Weighted clusters for the spin-1/2 XXZ model on the bond-decorated fluorite net, J = (1, 1), Δ = 2

Spins 1/2 sit on the infinite fluorite net with an extra site on every bond. Its 3D cell has eleven sites (A, B1, B2, C1 to C8), and C7(0,0,−1) is C7 shifted by (0,0,−1) cells. Each cell's 16 bonds form two symmetry classes:
class 1, J₁ = 1: A–C1, A–C2, A–C3, A–C4, A–C5, A–C6, A–C7(0,0,−1), A–C8 (making eight-arm stars)
class 2, J₂ = 1: B1–C2, B1–C4(0,−1,0), B1–C7, B1–C8(−1,0,0), B2–C1(0,0,−1), B2–C3, B2–C5(1,0,0), B2–C6(0,1,0) (making four-arm stars)
H = Σ J (SˣᵢSˣⱼ + SʸᵢSʸⱼ + Δ SᶻᵢSᶻⱼ) counts each bond once, with Δ = 2 and ħ = 1. Bound the ground-state energy per site, e.

Bounds are rounded outwards (lower ones down, upper ones up). Unless stated otherwise, gaps and percentages come from the printed numbers.

Let t₁, t₂ be the means of ⟨SˣSˣ + SʸSʸ⟩ over each class and z₁, z₂ those of ⟨SᶻSᶻ⟩ over each class. Then e = (8/11)t₁ + (8/11)t₂ + (16/11)z₁ + (16/11)z₂. One bond splits by its total Sᶻ, with levels −1, 0, 0.5. Term by term, e ≥ −(16/11) × 1 > −1.4546.

Any state bounds e from above. These repeat a unit along the given cell vectors, perhaps with commuting or disjoint gates on top, so that interval arithmetic can evaluate them on the infinite lattice.
optimized unit | repeated by | e ≤
eleven unentangled spins | (1,0,0) (0,1,0) (0,0,1) | −0.7272
eleven spins with 16 commuting gates exp(−iθSᶻSᶻ), one a bond, in local axes | (1,0,0) (0,1,0) (0,0,1) | −0.7911
one 11-site cluster | (1,0,0) (0,1,0) (0,0,1) | −0.7759
one 12-site and one 10-site cluster joined by four 4-site gates | (1,0,0) (0,1,2) (0,1,0) | −0.7884

For Anderson's cluster bound, spread one cell's total couplings, 8 for t₁, 8 for t₂, 16 for z₁ and 16 for z₂, over the matching terms in a cluster, to make an operator W. Averaged over its symmetry copies, ⟨W⟩ = 11e in the ground state, so e ≥ λ/11 for its lowest eigenvalue λ. The weights can be tuned, and other terms added with weights that cancel over equivalent places, since neither changes that average. These are six of 36 clusters tried with tuned weights, each the best trade-off of bound and simplicity in its size range, except IV, picked as a weaker contrast:
I, B1 with one of its four neighbours and three further sites: B1, C2, A, C3, B2
II, B1 with its four neighbours and two further sites: B1, C2, A, C3, C7, C4(0,−1,0), C8(−1,0,0)
III, B1 with its four neighbours and four further sites: B1, C2, A, C7, C4(0,−1,0), C8(−1,0,0), C1, C5, C6
IV, C1 with its two neighbours and six further sites: C1, A, B2(0,0,1), C3, C5, C6, B2, B2(−1,0,0), B2(0,−1,0)
V, C1 with its two neighbours and nine further sites: C1, A, B2(0,0,1), C2, C4, C8, C3, C5, C6, C3(0,0,1), C5(1,0,1), C6(0,1,1)
VI, C1 with its two neighbours and eleven further sites: C1, A, B2(0,0,1), C7(0,0,−1), B1(0,0,−1), C2, C4, C8, C3, C5, C6, C3(0,0,1), C5(1,0,1), C6(0,1,1)

The table has certified lower bounds on e, with the number of free weights in brackets. The gap is from a row's best bound to the best trial state's energy, relative to that energy's magnitude, 0.7911.
cluster | sites | bonds by class | equal weights | tuned weights | added pair terms | added four-site terms | gap | seconds
I | 5 | 2+2 | −0.9608 | none free | none free | none free | 21% | <0.1
II | 7 | 2+4 | −0.8988 | −0.8748 (4) | −0.8641 (6) | −0.8636 (14) | 9.2% | 0.4
III | 9 | 4+4 | −0.8321 | −0.8233 (4) | −0.8174 (6) | −0.8172 (14) | 3.3% | 0.6
IV | 9 | 4+4 | −0.9297 | none free | none free | none free | 18% | 0.2
V | 12 | 7+4 | −0.8088 | −0.8008 (6) | −0.7967 (14) | not run | 0.71% | 2
VI | 14 | 8+5 | −0.8352 | −0.7961 (10) | −0.7931 (32) | not run | 0.25% | 15
On VI, tuned weights close 89% of the gap from −0.8352 and added pair terms 6.8%. The 7 sites of II beat the 9 of IV by 0.0661.

Number the sites of V from 1 to 12. Each row's terms share its weight evenly.
for | terms | equal weight | mean in a ground state of that W | tuned weight
t₁ | 1–2 | 8/7 | −0.060 | 0.8
t₁ | 2–4, 2–5, 2–6 | 24/7 | −0.077 | 3.6
t₁ | 2–7, 2–8, 2–9 | 24/7 | −0.077 | 3.6
t₂ | 1–3 | 2 | −0.120 | 2.3
t₂ | 3–10, 3–11, 3–12 | 6 | −0.140 | 5.7
z₁ | 1–2 | 16/7 | −0.225 | 13.5
z₁ | 2–4, 2–5, 2–6 | 48/7 | −0.233 | 1.3
z₁ | 2–7, 2–8, 2–9 | 48/7 | −0.233 | 1.2
z₂ | 1–3 | 4 | −0.216 | 9.6
z₂ | 3–10, 3–11, 3–12 | 12 | −0.221 | 6.4
Equal weights let t₂ be −0.140 on 3–10 but −0.120 on the equivalent 1–3. Tuning gives these two terms the weights 1.9 and 2.3, and both means become −0.121 in a mixture of the tuned W's lowest states. For total Sᶻ = 1, 2, 3, 4, 5, W's lowest levels are −8.5722, −8.7329, −8.8101, −8.8082, −3.9498, and no other sector goes below the least of them. With these rounded weights, interval Cholesky factorization proves W ≥ −8.8102, so e ≥ −0.8010. The table's −0.8008 comes from a separate certificate, with the weights tuned to seven decimals.

That optimum still tells apart operators that the lattice makes equivalent. Added terms equalize the sets (a), (b) and (c) in turn, each the best of up to four tried, using five of the eight further free weights.
set | added terms | mean just before its turn | weight
(a) | Sᶻ₁Sᶻ₇, Sᶻ₁Sᶻ₈, Sᶻ₁Sᶻ₉ | 0.231 | −5.82
(a) | Sᶻ₄Sᶻ₅, Sᶻ₄Sᶻ₆, Sᶻ₅Sᶻ₆ | 0.236 | 1.78
(a) | Sᶻ₇Sᶻ₈, Sᶻ₇Sᶻ₉, Sᶻ₈Sᶻ₉ | 0.236 | 4.04
(b) | SˣSˣ + SʸSʸ on 1–7, 1–8, 1–9 | 0.007 | −1.01
(b) | SˣSˣ + SʸSʸ on 4–5, 4–6, 5–6 | 0.020 | 0.5
(b) | SˣSˣ + SʸSʸ on 7–8, 7–9, 8–9 | 0.020 | 0.51
(c) | Sᶻ₁Sᶻ₁₀, Sᶻ₁Sᶻ₁₁, Sᶻ₁Sᶻ₁₂ | 0.231 | −13.31
(c) | Sᶻ₁₀Sᶻ₁₁, Sᶻ₁₀Sᶻ₁₂, Sᶻ₁₁Sᶻ₁₂ | 0.232 | 13.31
The ten earlier weights are now 1.78, 3.06, 3.16, 5.43, 2.57, 9.48, 3.85, 2.67, −0.18, 16.18. With this rounding, W ≥ −8.7669, so e ≥ −0.7970, a gain of 0.004. With unrounded weights, the three steps bring 57%, 30% and 13% of the gain. The table's −0.7967 comes from a separate certificate, with all 14 free weights tuned to seven decimals.

The best lower bound is the table's entry for VI with added pair terms, whose certificate isn't printed. So −0.7931 ≤ e ≤ −0.7911. Quantum Monte Carlo on 704 sites at temperature 1/40 gives an uncertified −0.7926 ± 0.0001.

Retuning cluster V, without added terms, at other values of Δ gives these bounds, beside its uncertified means:
Δ | e ≥ | t₁ | t₂ | z₁ | z₂
0.5 | −0.4546 | −0.27 | −0.29 | −0.04 | −0.07
1 | −0.5024 | −0.21 | −0.25 | −0.11 | −0.12
1.5 | −0.6418 | −0.10 | −0.15 | −0.21 | −0.21
2.5 | −0.9682 | −0.06 | −0.10 | −0.23 | −0.23
3 | −1.1401 | −0.05 | −0.08 | −0.24 | −0.24
4 | −1.4914 | −0.04 | −0.06 | −0.24 | −0.24
Used as a trial state at another Δ, the original ground state has energy e + ((8/11)z₁ + (8/11)z₂)(Δ − 2), which can't be below that row's bound. Since e ≤ −0.7911, Δ = 3 gives (8/11)z₁ + (8/11)z₂ ≥ (−1.1401 + 0.7911)/1 ≥ −0.349 and Δ = 1.5 gives (8/11)z₁ + (8/11)z₂ ≤ (−0.6418 + 0.7911)/(−0.5) ≤ −0.298.